Vibrational levels v = 0 to 8 of ¹⁹⁷Au¹⁸O

The ²Σ⁺ state of ¹⁹⁷Au¹⁸O, not rotating and with electron spin ignored, is modelled in cm⁻¹ on the whole line by

H = −4.947 d²/dx² + V, V = 17210y² + 200y³ + 1200y⁵ + 1500y⁶, y = 1 − e⁻ˣ < 1.

Here x = 2.2(r − 1.872) for a bond length r in Å, and the reduced mass 16.492 u gives the kinetic coefficient K = 4.947. V was fitted to B3LYP/def2-TZVPP energies from 1.67 to 2.26 Å (rms error 0.6 cm⁻¹ about its unrounded minimum) and made to keep a single well outside that range; the rounded numbers define H.

Enclose the eigenvalues E₀ < … < E₈. Could a single Morse curve have these 9 levels? All claims are about this model, not about experiment.

Bounds, including derived ones and any figure marked "at least", are rounded outwards (lower ones down, upper ones up). Unless stated otherwise, widths and differences come from the printed numbers.

A lower bound on E₈ from a trial function needs one on E₉ first. The Morse curve M = 17200(y + 0.003)² − 22 lies under V, since V − M ≈ 21.85 − 103.2y + 10y² + 200y³ + 1200y⁵ + 1500y⁶ is never negative for y ≤ 1 (Sturm's theorem). Its levels, 585.1485(v + ½) − 4.947(v + ½)² − 22, are lower bounds by the min–max principle: E₀ ≥ 269.3, E₁ ≥ 844.5, E₂ ≥ 1409.9, E₃ ≥ 1965.4, E₄ ≥ 2510.9, E₅ ≥ 3046.6, E₆ ≥ 3572.4, E₇ ≥ 4088.3, E₈ ≥ 4594.3 and E₉ ≥ 5090.4.

As trial functions take φ_v = exp(−(58.82 − v)x − 59.2e⁻ˣ) L_v^(117.64 − 2v)(118.4e⁻ˣ), with L a Laguerre polynomial. They are the eigenfunctions of a Morse curve close to 17337(y + 0.00203)², and their mean energies ε and variances σ² are rational. Kato's inequalities, ε − σ²/(β − ε) ≤ E_v ≤ ε + σ²/(ε − α) for E_(v−1) ≤ α < ε < β ≤ E_(v+1), pass each level's best bound so far to its neighbour. Going down, the first step is 4626.3589 − 363.93/(5090.4 − 4626.3589) for E₈. Going up from E₀ ≤ 290.634, the first step is 864.5702 + 97.722/573.9362 for E₁.

v | ε | σ² | lower | upper
0 | 290.6337 | 36.67 | 290.569 | 290.634
1 | 864.5702 | 97.722 | 864.396 | 864.741
2 | 1429.0498 | 133.27 | 1428.809 | 1429.286
3 | 1984.2453 | 142.34 | 1983.984 | 1984.502
4 | 2530.3201 | 131.09 | 2530.075 | 2530.561
5 | 3067.4283 | 114.84 | 3067.210 | 3067.643
6 | 3595.7149 | 119.97 | 3595.483 | 3595.943
7 | 4115.3160 | 185.43 | 4114.952 | 4115.674
8 | 4626.3589 | 363.93 | 4625.574 | 4627.072

Lehmann's method uses all functions at once: if (H − λ)(H − 5090.4) is negative on a j-dimensional space, at least j levels lie between λ and 5090.4, and as at most 9 lie below that, E_(9−j) > λ. Take exp(−(50.82 + k)x − 59.2e⁻ˣ) for k = 0, …, N − 1, which span φ₀ to φ₈ at N = 9. With Ritz values from above, the widths for some of the levels, in parts per million of the fundamental (574.0 cm⁻¹), are as follows. The first row is the table above, and the others are taken before rounding. Only the first row's time includes optimizing the exponents.

functions | E₀ | E₁ | E₄ | E₆ | E₇ | E₈ | time
one each | 110 | 600 | 850 | 800 | 1300 | 2600 | 800 ms
N = 9 | <0.001 | <0.001 | 1.7 | 94 | 240 | 1100 | 10 ms
N = 13 | <0.001 | <0.001 | <0.001 | 0.099 | 0.43 | 79 | 20 ms
N = 17 | <0.001 | <0.001 | <0.001 | <0.001 | <0.001 | 0.0065 | 20 ms

For v = 3, 4 and 5, ε is provably below E_v (by up to 0.018), so the mean alone would have been a false upper bound. The best of these enclosures for ¹⁹⁷Au¹⁸O, rounded outwards, are:

v | E_v | E_v − 2E_(v−1) + E_(v−2)
0 | [290.57097, 290.57098] | –
1 | [864.52675, 864.52676] | –
2 | [1429.03013, 1429.03014] | [−9.45242, −9.45238]
3 | [1984.24854, 1984.24855] | [−9.28499, −9.28495]
4 | [2530.33762, 2530.33763] | [−9.12935, −9.12931]
5 | [3067.44136, 3067.44137] | [−8.98536, −8.98532]
6 | [3595.69231, 3595.69232] | [−8.85281, −8.85277]
7 | [4115.21191, 4115.21192] | [−8.73137, −8.73133]
8 | [4626.11083, 4626.11084] | [−8.62070, −8.62066]

A Morse spectrum has equal second differences, so these levels are not one. Extrapolating it from the lowest three gives 28E₂ − 48E₁ + 21E₀ for v = 8. That lies in [4617.54953, 4617.55050], and is too low by at least 8.5 cm⁻¹.

Gaps and ratios use the printed bounds unless stated. Intermediate decimals and uncertified values are each rounded from full precision.